How many s, p, d, f and g electrons does Rn⁸⁺ have?

The radon ion Rn⁸⁺ has 78 electrons and a fixed nucleus, with H = Σᵢ(−½∇ᵢ² − 86/rᵢ) + W (continuum, nonrelativistic, atomic units), where W sums 1/rᵢⱼ over 3003 pairs. Let n count the electrons with orbital angular momentum l. Bound ⟨n⟩ in an exact ground state, of energy E.

Bounds are rounded outwards (lower ones down, upper ones up). The gap and percentages come from the printed numbers.

The Hartree–Fock determinant [Xe] 4f¹⁴ 5d¹⁰ ¹S gives E ≤ −21852. So for any number t, a lower bound L on H + tn gives, in the ground state, t⟨n⟩ ≥ L − E ≥ L + 21852. Smearing the 78 electrons to Gaussians of width s lowers their repulsion, and their difference from a screening charge (charges q shaped like exp(−r²/a²)) has a positive Coulomb energy. Dropping that square gives Onsager's inequality W ≥ Σᵢu(rᵢ) − D, with u(r) = maxₛ[Σq erf(r/√(a² + s²))/r − 1/(√(2π)s)] and D = ΣΣqq′/√(π(a² + a′²)). That leaves independent electrons, whose lowest levels we add up. At t = 0, (q, a) = (3.6, 0.024), (14.4, 0.088), (33.4, 0.27), (26.2, 0.72) gives D ≤ 8255.79 (the unrounded sum of self-energies near 215, 940, 1648, 380 and cross terms near 641, 501, 148, 1911, 587, 1284). At a few radii, with one term for each Gaussian and the smeared electron's self-energy last, adding the terms as rounded:

r | best s | u(r) | screened charge 86 − ru
0.01 | 0.013 | 142 + 182 + 139 + 41 − 31 = 473 | 81.3
0.03 | 0.017 | 102 + 175 + 139 + 41 − 23 = 434 | 73.0
0.1 | 0.036 | 36.0 + 124.3 + 132.4 + 40.7 − 11.1 = 322.3 | 53.8
0.3 | 0.086 | 12.0 + 48.0 + 96.4 + 38.6 − 4.6 = 190.4 | 28.9
1 | 0.31 | 3.60 + 14.40 + 33.38 + 24.33 − 1.29 = 74.42 | 11.6
3 | 1.2 | 1.20 + 4.80 + 11.13 + 8.71 − 0.33 = 25.51 | 9.5

Lower bounds on the filled levels of −½∇² − 86/r + u are 1s² −3239.14, 2s² −560.67, 2p⁶ −542.89, 3s² −141.75, 3p⁶ −132.80, 3d¹⁰ −115.66, 4s² −37.28, 4p⁶ −33.17, 4d¹⁰ −25.44, 4f¹⁴ −14.79, 5s² −10.66, 5p⁶ −9.13, 5d¹⁰ −6.46, so E ≥ −13969.60 − 8255.79 ≥ −22226. That gap, 374 or 1.7% of the upper bound's size, gets divided by t, so t can't be small, while a large t distorts the atom.

The term tn shifts every level of one l by t, so t > 0 bounds the count from below and t < 0 from above. Each time the screening is refitted and the levels are refilled. An l that the determinant leaves empty is only lowered. The table has the best t tried from a round series, and, if that gives information, a smaller and a larger one.

l | t | L | count
s | 200 | −21058 | ≥ 3.9
s | 500 | −19858 | ≥ 3.9
s | 1000 | −18714 | ≥ 3.1
s | −20 | −22591 | ≤ 37.0
s | −50 | −23519 | ≤ 33.4
s | −100 | −25789 | ≤ 39.4
p | 70 | −21159 | ≥ 9.9
p | 150 | −20249 | ≥ 10.6
p | 300 | −19349 | ≥ 8.3
p | −15 | −22701 | ≤ 56.6
p | −30 | −23288 | ≤ 47.9
p | −70 | −25351 | ≤ 50.0
d | 50 | −21436 | ≥ 8.3
d | 100 | −20936 | ≥ 9.1
d | 200 | −20541 | ≥ 6.5
d | −15 | −22737 | ≤ 59.0
d | −30 | −23392 | ≤ 51.4
d | −70 | −25555 | ≤ 52.9
f | 3000 | −21977 | ≥ −0.1 (no information)
f | −15 | −22613 | ≤ 50.8
f | −30 | −23101 | ≤ 41.7
f | −70 | −24925 | ≤ 43.9
g | −15 | −22361 | ≤ 34.0
g | −30 | −22706 | ≤ 28.5
g | −70 | −24276 | ≤ 34.7

With the s levels lowered by 50, (q, a) = (4.3, 0.027), (17.9, 0.1), (30.1, 0.33), (21.4, 4.2) gives D ≤ 6033.08 and, per electron, the lower bounds 1s² −3328.62, 2s² −649.58, 2p⁶ −581.49, 3s² −230.55, 3p⁶ −171.66, 3d¹⁰ −154.71, 4s² −120.10, 5s² −84.35, 6s² −69.46, 4p⁶ −66.04, 7s² −61.79, 4d¹⁰ −58.55, 8s² −57.40, 9s² −54.76, 10s² −53.15, 11s² −52.17, 12s² −51.58, 13s² −51.21, 14s² −50.96, 15s² −50.79, 16s² −50.65, 17s² −50.55, 18s² −50.48, 19s² −50.41, 20s² −50.36, so H + tn ≥ −17485.58 − 6033.08 ≥ −23519. Compared with t = 0, the filling has 2 more in 6s, 2 more in 7s, 2 more in 8s, 2 more in 9s, 2 more in 10s, 2 more in 11s, 2 more in 12s, 2 more in 13s, 2 more in 14s, 2 more in 15s, 2 more in 16s, 2 more in 17s, 2 more in 18s, 2 more in 19s and 2 more in 20s, with 14 fewer in 4f, 6 fewer in 5p and 10 fewer in 5d. Hence the s count is ≤ (−23519 + 21852)/(−50) ≤ 33.4.

With the d levels raised by 100, (q, a) = (3.6, 0.024), (12.2, 0.084), (28.8, 0.23), (32.5, 0.79) gives D ≤ 7600.58 and, per electron, the lower bounds 1s² −3252.84, 2s² −573.82, 2p⁶ −556.22, 3s² −153.05, 3p⁶ −144.23, 4s² −46.14, 4p⁶ −42.05, 3d¹⁰ −27.45, 4f¹⁴ −23.88, 5s² −14.60, 5p⁶ −12.86, 5f¹⁴ −5.90, 6s² −5.54, 6p⁴ −4.92, so H + tn ≥ −13335.24 − 7600.58 ≥ −20936. Compared with t = 0, the filling has 14 more in 5f, 2 more in 6s and 4 more in 6p, with 10 fewer in 4d and 10 fewer in 5d. Hence the d count is ≥ (−20936 + 21852)/100 ≥ 9.1.

With the f levels lowered by 30, (q, a) = (4.6, 0.027), (17.8, 0.11), (33.6, 0.31), (21, 1.1) gives D ≤ 7679.65 and, per electron, the lower bounds 1s² −3251.87, 2s² −572.05, 2p⁶ −554.57, 3s² −150.44, 3p⁶ −141.54, 3d¹⁰ −124.74, 4f¹⁴ −52.42, 4s² −44.91, 4p⁶ −40.81, 5f¹⁴ −36.84, 4d¹⁰ −33.15, 6f⁴ −33.01, so H + tn ≥ −15420.64 − 7679.65 ≥ −23101. Compared with t = 0, the filling has 14 more in 5f and 4 more in 6f, with 2 fewer in 5s, 6 fewer in 5p and 10 fewer in 5d. Hence the f count is ≤ (−23101 + 21852)/(−30) ≤ 41.7.

Taking the best rows, and that each count lies between 0 and 78:

l | determinant | certified
s | 2 + 2 + 2 + 2 + 2 | 3.9 to 33.4
p | 6 + 6 + 6 + 6 | 10.6 to 47.9
d | 10 + 10 + 10 | 9.1 to 51.4
f | 14 | 0.0 to 41.7
g | 0 | 0.0 to 28.5

The lower bounds account for 23.6 of the 78 electrons, or 30%. The table shows a positive mean count for s, p and d, and leaves that open for f and g.